Consistent marginals for the spin-(½, 1) XX comb

Each cell n ∈ ℤ has spins aₙ and bₙ of lengths ½ and 1 (ħ = 1), and

H = Σₙ [aˣₙaˣₙ₊₁ + aʸₙaʸₙ₊₁ + 0.5 (aˣₙbˣₙ + aʸₙbʸₙ)].

Bound the ground-state energy per cell, e, by requiring a cluster's density matrix to look translation invariant.

Gaps and percentages come from the printed, rounded numbers, unless stated otherwise.

On the consecutive sites a₁, b₁, a₂, b₂, a₃ (written a₁…a₃), sharing each term equally among its copies gives

K = (1/2) (aˣ₁aˣ₂ + aʸ₁aʸ₂ + aˣ₂aˣ₃ + aʸ₂aʸ₃) + (1/4) (aˣ₁bˣ₁ + aʸ₁bʸ₁ + aˣ₂bˣ₂ + aʸ₂bʸ₂),

whose translates add up to H. The sectors of K begin at −0.60744 for total Sᶻ = ±½ (18 states), −0.561 for ±3/2 (12), −0.413 for ±5/2 (5) and 0 for ±7/2 (1). So e ≥ −0.6075 (bounds are verified and rounded outwards). Averaged over translations, the true state has the same reduced density matrix (marginal) on a₁b₁a₂ and a₂b₂a₃, and minimizing ⟨K⟩ under that condition raises the bound to −0.5901. To see what matters, each row below requires one more operator to have the same mean on all its copies in the cluster. Each was picked for its gain and simplicity, from up to 13 tried at that step.

operator | copies' means in the previous optimal density matrix | e ≥ | part of the full gain so far | lost if only this row is dropped (from unrounded values)
aˣₙbˣₙ + aʸₙbʸₙ | −0.64, −0.55 | −0.6023 | 30% | 27%
bˣₙaˣₙ₊₁ + bʸₙaʸₙ₊₁ | 0.44, 0.59 | −0.5940 | 78% | 42%
{aₙ·bₙ, bₙ·aₙ₊₁} (anticommutator) | −0.680, −0.729 | −0.5933 | 82% | under 0.1%
aˣₙaˣₙ₊₁ + aʸₙaʸₙ₊₁ | −0.306, −0.297 | −0.5924 | 87% | 9%
aᶻₙaᶻₙ₊₁ | −0.059, −0.066 | −0.5914 | 93% | 9%
aᶻₙbᶻₙ | −0.095, −0.106 | −0.5912 | 94% | 5%
(bᶻₙ)² | 0.477, 0.408 | −0.5904 | 98% | 5%

The multipliers of these conditions add terms that cancel between translates. Rounded, they give the certificate

K′ = 0.1 (aˣ₁aˣ₂ + aʸ₁aʸ₂) + 0.9 (aˣ₂aˣ₃ + aʸ₂aʸ₃) − 0.04 (aˣ₁bˣ₁ + aʸ₁bʸ₁) + 0.54 (aˣ₂bˣ₂ + aʸ₂bʸ₂) − 0.2 (bˣ₁aˣ₂ + bʸ₁aʸ₂) + 0.2 (bˣ₂aˣ₃ + bʸ₂aʸ₃) + 0.02 {a₁·b₁, b₁·a₂} − 0.02 {a₂·b₂, b₂·a₃} + 0.42 aᶻ₁aᶻ₂ − 0.42 aᶻ₂aᶻ₃ + 0.08 aᶻ₁bᶻ₁ − 0.08 aᶻ₂bᶻ₂ + 0.02 (bᶻ₁)² − 0.02 (bᶻ₂)².

The sectors of K′ begin at −0.5905 for total Sᶻ = ±½, −0.547 for ±3/2, −0.445 for ±5/2 and 0 for ±7/2. So e ≥ −0.5905. The last row's −0.5904 uses the multipliers before rounding, and the full −0.5901 uses all the conditions, in separate certificates.

Matrix-product states of bond dimension χ give e ≤ −0.560 (χ = 2), −0.564 (χ = 4) and −0.565 (χ = 8 to 32). The best product state found has −0.5000, so the correlation energy is about 0.0650. The table's three lower bounds impose no condition, equal means for the terms of H, and equal marginals. The gap from the third to −0.565 is given relative to the correlation energy.

best cluster tried of each length | states | no condition | terms of H | marginals | gap | time
a₁b₁a₂ | 12 | −0.684 | −0.684 | −0.684 | 183% | 0.04 s
a₁…b₂ | 36 | −0.651 | −0.651 | −0.651 | 132% | 0.06 s
a₁…a₃ | 72 | −0.6075 | −0.601 | −0.5901 | 39% | 0.1 s
b₁…a₄ | 216 | −0.6075 | −0.601 | −0.583 | 28% | 0.2 s
a₁…a₄ | 432 | −0.596 | −0.587 | −0.577 | 18% | 0.6 s

Hence −0.577 ≤ e ≤ −0.565. The lower bound comes from the marginals on a₁…a₄, by a separate certificate that is not printed. On a₁…a₄, operators outside H close 45% of the gap left at −0.587.

uncertified mean | optimum on 5 spins | on 7 | trial state
aˣₙaˣₙ₊₁ + aʸₙaʸₙ₊₁ | −0.300 | −0.287 | −0.275
aˣₙbˣₙ + aʸₙbʸₙ | −0.580 | −0.579 | −0.580
bˣₙaˣₙ₊₁ + bʸₙaʸₙ₊₁ | 0.515 | 0.501 | 0.478
{aₙ·bₙ, bₙ·aₙ₊₁} | −0.694 | −0.668 | −0.643
aᶻₙaᶻₙ₊₁ | −0.057 | −0.054 | −0.052
aᶻₙbᶻₙ | −0.101 | −0.096 | −0.100
(bᶻₙ)² | 0.422 | 0.423 | 0.444

The optimum has entropy 1.01 bits on a₁…a₃ but 1.71 on a₁b₁a₂, a drop that no translation-invariant state can have. On a₁…a₄ the drop is 0.90 bits.

With coefficient g on O = aˣₙbˣₙ + aʸₙbʸₙ, equal marginals within a₁…a₄ and freshly optimized trial states with χ ≤ 16 give:

g | e ≥ | e ≤ | product state | gap | ⟨O⟩ at the optimum | in the trial state
0.25 | −0.440 | −0.427 | −0.375 | 25% | −0.501 | −0.513
0.5 | −0.577 | −0.565 | −0.5000 | 18% | −0.579 | −0.580
0.75 | −0.727 | −0.715 | −0.625 | 13% | −0.619 | −0.619
1 | −0.885 | −0.873 | −0.750 | 9.8% | −0.644 | −0.644
1.5 | −1.215 | −1.203 | −1.000 | 5.9% | −0.671 | −0.672